8 particles with the Yukawa repulsion exp(−5r)/r in a periodic 3D cell

8 identical classical particles lie in a periodic cell of volume 8, which is a 1 : 1 : √2 box. They and their images interact by v(r) = exp(−5r)/r. Enclose e₀, the least value of the energy per particle e.

Bounds, including those on the frustration, are rounded outwards (lower ones down, upper ones up). Gaps come from the printed bounds.

The edges are 1.782, 1.782, 2.52, and the wave exp(2πik·x) with indices (n₁ n₂ n₃) has k² = q/6.35, where q = 2n₁² + 2n₂² + n₃². Take Ewald's split v = s + w with s = ∫ exp(−τr²) exp(−6.25/τ) dτ/√(πτ) over τ > π, and let a hat denote the Fourier transform. Then e = b + ½ Σ s(r) + ½ Σ m ŵ(k). The first sum is over a particle's partners and images, averaged over particles, and the second over k ≠ 0, with m = |Σ exp(2πik·x)|²/64. The constant is b = [ŵ(0) − w(0)]/2 = 0.0127881395. Both sums are nonnegative, so e₀ ≥ 0.01278.

A Bravais lattice fits if its reciprocal basis has integer indices with determinant ±8. The best found are:
basis | q | first three r (partners) | ½ Σ s | ½ Σ m ŵ | e, at most
(1 1 2) (0 2 0) (1 −1 −2) | 8, 8, 8 | 1.091 (8), 1.26 (6), 1.782 (12) | 0.0052654625 | 0.0026510686 | 0.020704671
(1 0 2) (1 −1 −2) (1 1 −2) | 6, 8, 8 | 1.045 (4), 1.091 (4), 1.26 (2) | 0.00613 | 0.00305 | 0.02197
(1 0 2) (1 0 −2) (1 −2 0) | 6, 6, 10 | 0.891 (2), 1.179 (8), 1.26 (2) | 0.00874 | 0.00365 | 0.02518
(1 0 2) (1 0 −2) (0 2 1) | 6, 6, 9 | 0.891 (2), 1.114 (4), 1.279 (4) | 0.00892 | 0.00370 | 0.02541
None of 304 numerical descents beats the first.

Following Delsarte and Yudin, move a function g(x) = Σ g_k cos(2πk·x)/8 from the first sum to the second. Both stay nonnegative if g lies below s summed over images and g_k ≥ −ŵ(k), and the bound rises by [g₀ − g(0)]/2. Linear programs find g, and Taylor bounds on boxes prove the inequality. Gaps are relative to the 0.00792 between b and the upper bound. Unused waves have g_k = 0, so their ½ Σ m ŵ is dropped, which is listed for the best trial on the same scale. The relaxed (dual) optimum can give an unused wave an impossible m ≤ −0.002, and the first with k² < 5.5 is named.
q up to | waves | lower bound | gap | dropped | violated | seconds
2 | 6 | 0.01442 | 79% | 33% | m(1 0 1) = −0.50 | 0.2
4 | 20 | 0.01801 | 34% | 33% | m(2 0 1) = −0.046 | 0.4
6 | 36 | 0.01805 | 34% | 33% | – | 0.1
14 | 122 | 0.0206887 | 0.20% | 0.20% | – | 0.2 (second of two passes)
22 | 228 | 0.020703826 | 0.011% | under 0.1% | – | 0.2
30 | 358 | 0.020704656 | 0.00019% | under 0.1% | – | 0.2 (second of two passes)
So 0.020704656 ≤ e₀ ≤ 0.020704671. The smallest gaps also reflect the solver's tolerance, which tightens from row to row.

Some waves of the best certificate, with m averaged over those related by symmetry (uncertified; 0 means zero within the solvers' tolerance):
indices | number | q | k | ŵ | ŵ + g_k | m, relaxed | m, trial
(0 0 1) | 2 | 1 | 0.397 | 0.0336 | 0.0426 | 0 | 0
(1 0 0) | 4 | 2 | 0.561 | 0.0171 | 0.0185 | 0 | 0
(1 0 1) | 8 | 3 | 0.687 | 0.00892 | 0.00825 | 0 | 0
(0 0 2) | 2 | 4 | 0.794 | 0.00476 | 0.00426 | 0 | 0
(1 1 0) | 4 | 4 | 0.794 | 0.00476 | 0.00220 | 0 | 0
(1 1 1) | 8 | 5 | 0.887 | 0.00258 | 9.3×10⁻⁶ | 0 | 0
(1 0 2) | 8 | 6 | 0.972 | 0.00142 | 1.4×10⁻⁶ | 0 | 0
(1 1 2) | 8 | 8 | 1.122 | 0.000439 | 0 | 1 | 1
(2 0 0) | 4 | 8 | 1.122 | 0.000439 | 0 | 1 | 1
(0 0 3) | 2 | 9 | 1.191 | 0.000247 | 4.1×10⁻⁵ | 0 | 0
(2 0 1) | 8 | 9 | 1.191 | 0.000247 | 4.8×10⁻⁶ | 0 | 0
(2 1 0) | 8 | 10 | 1.255 | 0.000140 | 4.3×10⁻⁷ | 0 | 0
(1 0 3) | 8 | 11 | 1.316 | 7.97×10⁻⁵ | 8.9×10⁻⁶ | 0 | 0
(2 1 1) | 16 | 11 | 1.316 | 7.97×10⁻⁵ | 4.8×10⁻⁶ | 0 | 0

The infinite fcc crystal has e = 0.020627924. This cell provably frustrates it, by between 7.67×10⁻⁵ and 7.68×10⁻⁵ per particle.